A particle in a heptomino

· · · A ·
· · B C D
E F G · ·

A to G are unit squares. Bound the lowest eigenvalue λ of the continuum −∇² in the lettered region, with ψ = 0 on its walls. How is the kinetic energy shared between the directions?

Bounds, including the ranges in percent, are rounded outwards (lower ones down, upper ones up). Gaps and those ranges come from the printed bounds.

Enlarging the region lowers λ, so the enclosing 5×3 box gives λ ≥ π²(1/25 + 1/9) ≥ 1.491. Rounding it into a disc of the same area 7 also lowers it (Faber–Krahn), so λ ≥ 2.4048²π/7 ≥ 2.595. Along a wall-to-wall chord of length ℓ, the kinetic energy is at least π²/ℓ² per unit probability. Summed over the axis-parallel chords through a point, 1/ℓ² is 1/9 + 1/4 = 13/36 in B, C and G; 1/9 + 1 = 10/9 in D, E and F; 1/4 + 1 = 5/4 in A. So λ ≥ 13π²/36 ≥ 3.564.

The inscribed 3×1 rectangle BCD gives λ ≤ 10π²/9 ≤ 10.97. A better trial state mixes the normalized ground states of four rectangles, each extended by zero: u₁ on BCD (3×1, level 10.97), u₂ on EFG (3×1, level 10.97), u₃ on AC (1×2, level 12.34) and u₄ on BG (1×2, level 12.34). Where they overlap, (∫uᵢuⱼ, ∫∇uᵢ·∇uⱼ) is (0.429, 1.54) for u₁u₃; (0.214, 0.767) for u₁u₄ and u₂u₄. These are rounded to the safe side, and ψ = 10u₁ + 2u₂ + 7u₃ + 4u₄ has ∫ψ² ≥ 249.604 and ∫|∇ψ|² ≤ 2232.212, so λ ≤ 8.944.

Hersch's method gives each shared edge its own number p, and adds p∫ψ² over that edge to the energy on one side and −p∫ψ² on the other, which changes nothing in total. Each square then separates into intervals with these Robin coefficients at their ends (∞ at walls), and λ is at least the lowest square's level. The table gives each interval's two coefficients and its ground state, with rounded constants and coordinates measured within the square, and adds up the exact levels, each rounded down.

square | x ends: ground state | y ends: ground state | level ≥
A | (∞, ∞): sin(πx) | (−2, ∞): sinh(1.92(1−y)) | 9.86 − 3.67 = 6.19
B | (∞, 0.1): sin(1.63x) | (0.6, ∞): sin(1.88(1−y)) | 2.66 + 3.53 = 6.19
C | (−0.1, 2): sin(1.01(1−x) + 0.47) | (∞, 2): sin(2.29y) | 1.01 + 5.23 = 6.24
D | (−2, ∞): sinh(1.92(1−x)) | (∞, ∞): sin(πy) | −3.67 + 9.86 = 6.19
E | (∞, −2): sinh(1.92x) | (∞, ∞): sin(πy) | −3.67 + 9.86 = 6.19
F | (2, −1.9): sinh(1.90x + 1.8) | (∞, ∞): sin(πy) | −3.61 + 9.86 = 6.25
G | (1.9, ∞): sin(2.27(1−x)) | (∞, −0.6): sin(1.05y) | 5.14 + 1.10 = 6.24

Hence λ ≥ 6.19, set by A, B, D and E. Subdividing tightens this. Each row below uses the optimal p on its grid for the lower bound, and Rayleigh–Ritz with piecewise biquadratic functions for the upper one. Graded parts grow as 1:3:5:… from both ends.

parts per side | numbers p | functions | lower | upper | gap/upper | time
1 | 6 | 13 | 6.23 | 7.86 | 21% | 7 ms
2 equal | 40 | 81 | 6.83 | 7.75 | 12% | 10 ms
4 equal | 192 | 385 | 7.23 | 7.67 | 5.7% | 20 ms
8 equal | 832 | 1665 | 7.44 | 7.64 | 2.6% | 80 ms
8 graded | 832 | 1665 | 7.523 | 7.618 | 1.2% | 80 ms
16 graded | 3456 | 6913 | 7.587 | 7.615 | 0.37% | 0.3 s

The certificate's 6.19 closes 65% of the gap between the chords' 3.564 and the upper bound 7.615.

Let T be the ground state's kinetic energy along the x axis. Multiplying that term by t is the same as dividing lengths along the axis by √t, and the new level is at most 7.615 + (t − 1)T.

t | lower | upper | hence
0.25 | 4.305 | 4.323 | T ≤ 4.42
0.64 | 6.292 | 6.330 | T ≤ 3.68
0.81 | 6.946 | 6.990 | T ≤ 3.53
1.21 | 8.155 | 8.203 | T ≥ 2.57
1.44 | 8.707 | 8.756 | T ≥ 2.48
4 | 12.733 | 12.776 | T ≥ 1.70

With 7.587 ≤ λ ≤ 7.615, T is 33% to 47% of λ along x (the best trial state has 39.8%).